A quantum dot of 21 unit cubes in three layers

Layer 1:
· · · ·
A B C ·
D E · ·

Layer 2:
F · · ·
G H I J
K L M N

Layer 3:
· · · ·
· O P Q
R S T U

Layers are stacked along z, with x to the right and y up the page. Bound the lowest eigenvalue λ of the continuum −∇² in the union of A to U, with ψ = 0 on its surface. Is the seven-point finite-difference eigenvalue a bound here?

Bounds are rounded outwards (lower ones down, upper ones up). Gaps come from the printed bounds.

Enlarging the dot lowers λ, so the enclosing 4×3×3 box gives λ ≥ π²(1/16 + 1/9 + 1/9) ≥ 2.810. The ball of the same volume 21, with a radius just under 1.7115, lies lower too (Faber–Krahn), so λ ≥ π²/1.7115² ≥ 3.369. Along a wall-to-wall chord of length ℓ, the kinetic energy is at least π²/ℓ² per unit probability. Summed over the axis-parallel chords through a point, 1/ℓ² is 1/16 + 1/9 + 1/9 = 41/144 in K; 1/16 + 1/9 + 1/4 = 61/144 in G, H, I, L and S; 1/9 + 1/9 + 1/4 = 17/36 in B, O and P; 1/16 + 1/4 + 1/4 = 9/16 in J, M, N, T and U; 1/9 + 1/4 + 1/4 = 11/18 in A, D, E and Q; 1/16 + 1/9 + 1 = 169/144 in R; and no less in C and F. So λ ≥ 41π²/144 ≥ 2.810.

A plane section, which costs at least its own lowest level (certified separately), can replace two of the chords. Each cube then pays for its section and for the chord normal to it.

normal | sections and their lower bounds | a cheapest cube | λ ≥
x | BEHLOS 3.56; ADFGKR 4.47; CIMPT 4.69; JNQU 4.93 | H: 3.56 + π²/16 | 4.17
y | ABCGHIJOPQ 2.31; DEKLMNRSTU 2.53; F 19.73 | G: 2.31 + π²/9 | 3.40
z | FGHIJKLMN 3.04; OPQRSTU 3.49; ABCDE 4.69 | H: 3.04 + π²/9 | 4.13

The inscribed 3×2×2 box HIJLMNOPQSTU gives λ ≤ 11π²/18 ≤ 6.032. A better trial state mixes the normalized ground states of four boxes, each extended by zero: u₁ on HIJLMNOPQSTU (3×2×2, level 6.032), u₂ on ABDEGHKL (2×2×2, level 7.403), u₃ on BCHIOP (2×1×3, level 13.44) and u₄ on DEKLRS (2×1×3, level 13.44). Where they overlap, (∫uᵢuⱼ, ∫∇uᵢ·∇uⱼ) is (0.0593, −0.207) for u₁u₂; (0.394, 1.84) for u₁u₃; (0.0907, 0.00696) for u₁u₄; (0.154, 0.170) for u₂u₃; (0.486, 2.94) for u₂u₄. These are rounded to the safe side, and ψ = 10u₁ + 4u₂ + u₃ + u₄ has ∫ψ² ≥ 137.558 and ∫|∇ψ|² ≤ 793.7872, so λ ≤ 5.771.

Hersch's method gives each shared face its own number p, and adds p∫ψ² over that face to the energy on one side and −p∫ψ² on the other, which changes nothing in total. Each cube then separates into intervals with these Robin coefficients at their ends (∞ at walls), and λ is at least the lowest cube's level. The table gives each interval's two coefficients and its ground state, with rounded constants and coordinates measured within the cube, and adds up the exact levels, each rounded down.

cube | x ends: ground state | y | z | level ≥
A | (∞, −0.4): sin(1.26x) | (0.1, ∞): sin(1.63(1−y)) | (∞, −0.7): sin(0.921z) | 1.59 + 2.66 + 0.84 = 5.09
B | (0.4, 1.1): cos(1.12x − 0.34) | (0.4, ∞): sin(1.79(1−y)) | (∞, −0.8): sin(0.759z) | 1.25 + 3.20 + 0.57 = 5.02
C | (−1.1, ∞): sinh(0.553(1−x)) | (∞, ∞): sin(πy) | (∞, −2.2): sinh(2.14z) | −0.31 + 9.86 − 4.58 = 4.97
D | (∞, −0.7): sin(0.921x) | (∞, −0.1): sin(1.50y) | (∞, −0.3): sin(1.35z) | 0.84 + 2.26 + 1.82 = 4.92
E | (0.7, ∞): sin(1.92(1−x)) | (∞, −0.4): sin(1.26y) | (∞, −1.1): sinh(0.553z) | 3.68 + 1.59 − 0.31 = 4.96
F | (∞, ∞): sin(πx) | (−3.8, ∞): sinh(3.80(1−y)) | (∞, ∞): sin(πz) | 9.86 − 14.42 + 9.86 = 5.30
G | (∞, −0.9): sin(0.542x) | (−0.3, 3.8): sin(1.02(1−y) + 0.26) | (0.7, ∞): sin(1.92(1−z)) | 0.29 + 1.04 + 3.68 = 5.01
H | (0.9, 0.3): cos(1.01x − 0.73) | (0, ∞): cos(πy/2) | (0.8, 0.9): cos(1.22z − 0.58) | 1.02 + 2.46 + 1.48 = 4.96
I | (−0.3, 1.2): sin(0.642(1−x) + 0.49) | (0.3, ∞): sin(1.74(1−y)) | (2.2, 0.2): sin(1.22z + 0.51) | 0.41 + 3.03 + 1.49 = 4.93
J | (−1.2, ∞): sinh(0.790(1−x)) | (0.2, ∞): sin(1.69(1−y)) | (∞, 0.2): sin(1.69z) | −0.63 + 2.85 + 2.85 = 5.07
K | (∞, −0.8): sin(0.759x) | (∞, 0.3): sin(1.74y) | (0.3, 1.6): cos(1.18z − 0.25) | 0.57 + 3.03 + 1.39 = 4.99
L | (0.8, 0.4): cos(1.03x − 0.66) | (∞, 0): sin(πy/2) | (1.1, 0.6): cos(1.20z − 0.74) | 1.06 + 2.46 + 1.44 = 4.96
M | (−0.4, 0.9): sin(0.346(1−x) + 0.37) | (∞, −0.3): sin(1.35y) | (∞, 0.3): sin(1.74z) | 0.11 + 1.82 + 3.03 = 4.96
N | (−0.9, ∞): sin(0.542(1−x)) | (∞, −0.2): sin(1.43y) | (∞, 0.1): sin(1.63z) | 0.29 + 2.05 + 2.66 = 5.00
O | (∞, 0.1): sin(1.63x) | (−0.2, ∞): sin(1.43(1−y)) | (−0.9, ∞): sin(0.542(1−z)) | 2.66 + 2.05 + 0.29 = 5.00
P | (−0.1, 0.8): cos(0.707x + 0.14) | (0, ∞): cos(πy/2) | (−0.2, ∞): sin(1.43(1−z)) | 0.49 + 2.46 + 2.05 = 5.00
Q | (−0.8, ∞): sin(0.759(1−x)) | (0, ∞): cos(πy/2) | (−0.2, ∞): sin(1.43(1−z)) | 0.57 + 2.46 + 2.05 = 5.08
R | (∞, −1.8): sinh(1.68x) | (∞, ∞): sin(πy) | (−1.6, ∞): sinh(1.43(1−z)) | −2.82 + 9.86 − 2.04 = 5.00
S | (1.8, 0): cos(1.04(1−x)) | (∞, 0.2): sin(1.69y) | (−0.6, ∞): sin(1.05(1−z)) | 1.09 + 2.85 + 1.10 = 5.04
T | (0, 0.9): cos(0.827x) | (∞, 0): sin(πy/2) | (−0.3, ∞): sin(1.35(1−z)) | 0.68 + 2.46 + 1.82 = 4.96
U | (−0.9, ∞): sin(0.542(1−x)) | (∞, 0): sin(πy/2) | (−0.1, ∞): sin(1.50(1−z)) | 0.29 + 2.46 + 2.26 = 5.01

Hence λ ≥ 4.92, set by D, which beats the planes' 4.17. Subdividing tightens this. Each row below uses the optimal p on its grid for the lower bound, and Rayleigh–Ritz with piecewise triquadratic functions for the upper one. Graded parts grow as 1:3:5 from both ends.

parts per side | numbers p | functions | lower | upper | gap/upper | time
1 | 36 | 79 | 4.99 | 5.44 | 8.3% | 10 ms
2 equal | 396 | 951 | 5.13 | 5.37 | 4.5% | 70 ms
4 equal | 3600 | 9103 | 5.23 | 5.34 | 2.1% | 0.9 s
4 graded | 3600 | 9103 | 5.255 | 5.333 | 1.5% | 1.0 s
6 graded | 12636 | 32519 | 5.288 | 5.329 | 0.77% | 17 s

On a box, the seven-point Laplacian always underestimates λ. On this region it gives, in floating point:

spacing | inner points | eigenvalue | verdict
1/2 | 79 | 5.420 | too high
1/3 | 353 | 5.423 | too high
1/4 | 951 | 5.407 | too high
1/6 | 3623 | 5.383 | too high
1/8 | 9103 | 5.368 | too high

So it is not a lower bound here.